Laser alignment of pyridazine at 50 GW/cm²

Treat pyridazine (SMILES c1ccnnc1) as a rigid rotor with polarizabilities 9.77, 10.46 and 5.32 Å³ along its principal axes of inertia a, b and c (B3LYP/def2-SVPD), in a linearly polarized, nonresonant laser. With no angular momentum about the polarization, a state is a function of the polarization's direction n = (x, y, z) in that frame. In GHz, with L = −i n×∇ on the unit sphere, rounded rotational constants, a coupling of 0.3163 per Å³·GW/cm² and an isotropic shift dropped,

H = 6.235 L_x² + 5.973 L_y² + 3.051 L_z² − 70.4x² − 81.3y².

Ignoring nuclear spin, bound the ground level E, the distance δ to the lowest level that is odd under n → −n, and the alignment ⟨y²⟩. All claims are about this model, not about experiment.

Bounds, including derived ones, are rounded outwards (lower ones down, upper ones up). Percentages come from the printed numbers.

Write X = x², Y = y² and Z = z², so that X + Y + Z = 1. Since ‖(iL_x − w·yz)ψ‖² ≥ 0, L_x² ≥ w(Z − Y) − w²YZ for any real w, and cyclically for the other axes. The choices w = (−2.856, 2.07, 1.2) give

6.235 L_x² ≥ −17.80716(Z − Y) − 50.85724896YZ,
5.973 L_y² ≥ 12.36411(X − Z) − 25.5937077ZX,
3.051 L_z² ≥ 3.6612(Y − X) − 4.39344XY,

so H ≥ U ≈ −61.697X − 59.832Y − 30.171Z − 50.857YZ − 25.594ZX − 4.393XY. A quadratic on a triangle is lowest at a corner, or at a stationary point of an edge or of the inside. The corners give −61.697, −59.832 and −30.171, and the stationary points −62.040 at (0, 0.792, 0.208), −62.061 at (0.712, 0.288, 0) and −62.062 at (0.562, 0.394, 0.045). Hence E ≥ −62.07, where the potential alone gives −81.3.

The table shows what each square is worth, with the other w's optimized again. If the w's add to zero, U is the local energy of the exponential of a quadratic form, as in Barta's method. Slack is the distance to the best upper bound below, −60.046951, relative to the zero-point energy 21.3.

choice | bound | slack
all three free | −62.07 | 9.5%
sum zero: (−2.86, 1.874, 0.986) | −62.34 | 11%
without 6.235 L_x² | −72.7 | 59%
without 5.973 L_y² | −66.86 | 32%
without 3.051 L_z² | −64.11 | 19%

From above, |y|² has ⟨y²⟩ = 5/7 and energy 9.286·4/3 − 81.3·5/7 − 70.4/7, so E ≤ −55.74, too high by 20% of the zero-point energy. To converge, keep the spherical harmonics of one parity up to degree J (Ritz's upper bound), and among the rest replace the potential by −81.3. That lowers H and leaves only degree J + 2 coupled, while higher degrees lie above 3.051(J + 4)(J + 5) − 81.3.

J (even, odd) | E | odd level | δ | time
0, 1 | [−71, −50] | [−59.5, −53.5] | [−10, 18] | 10 ms
2, 3 | [−60.22, −59.64] | [−57.100, −57.007] | [2.54, 3.22] | 10 ms
4, 5 | [−60.0477, −60.0429] | [−57.08118, −57.08072] | [2.9617, 2.9670] | 10 ms
6, 7 | [−60.046965, −60.046951] | [−57.08112247, −57.08112164] | [2.96582, 2.96585] | 20 ms

This passes the three squares at J = 2. Without the laser δ would be 9.024, so it is now 0.33 of that. E is concave in the coefficient 81.3 of −y², with slope −⟨y²⟩. It is at least −59.6231 at 80.5 and −60.4772 at 82.1, and at most −60.0469 midway. So (−59.6231 + 60.0469)/0.8 ≤ ⟨y²⟩ ≤ (−60.0469 + 60.4772)/0.8, and the b axis of pyridazine has 0.5297 ≤ ⟨y²⟩ ≤ 0.5379. The last Ritz state has means (0.321, 0.534, 0.145) for (X, Y, Z), uncertified.

Gaps and ratios use the printed bounds unless stated. Intermediate decimals and uncertified values are each rounded from full precision.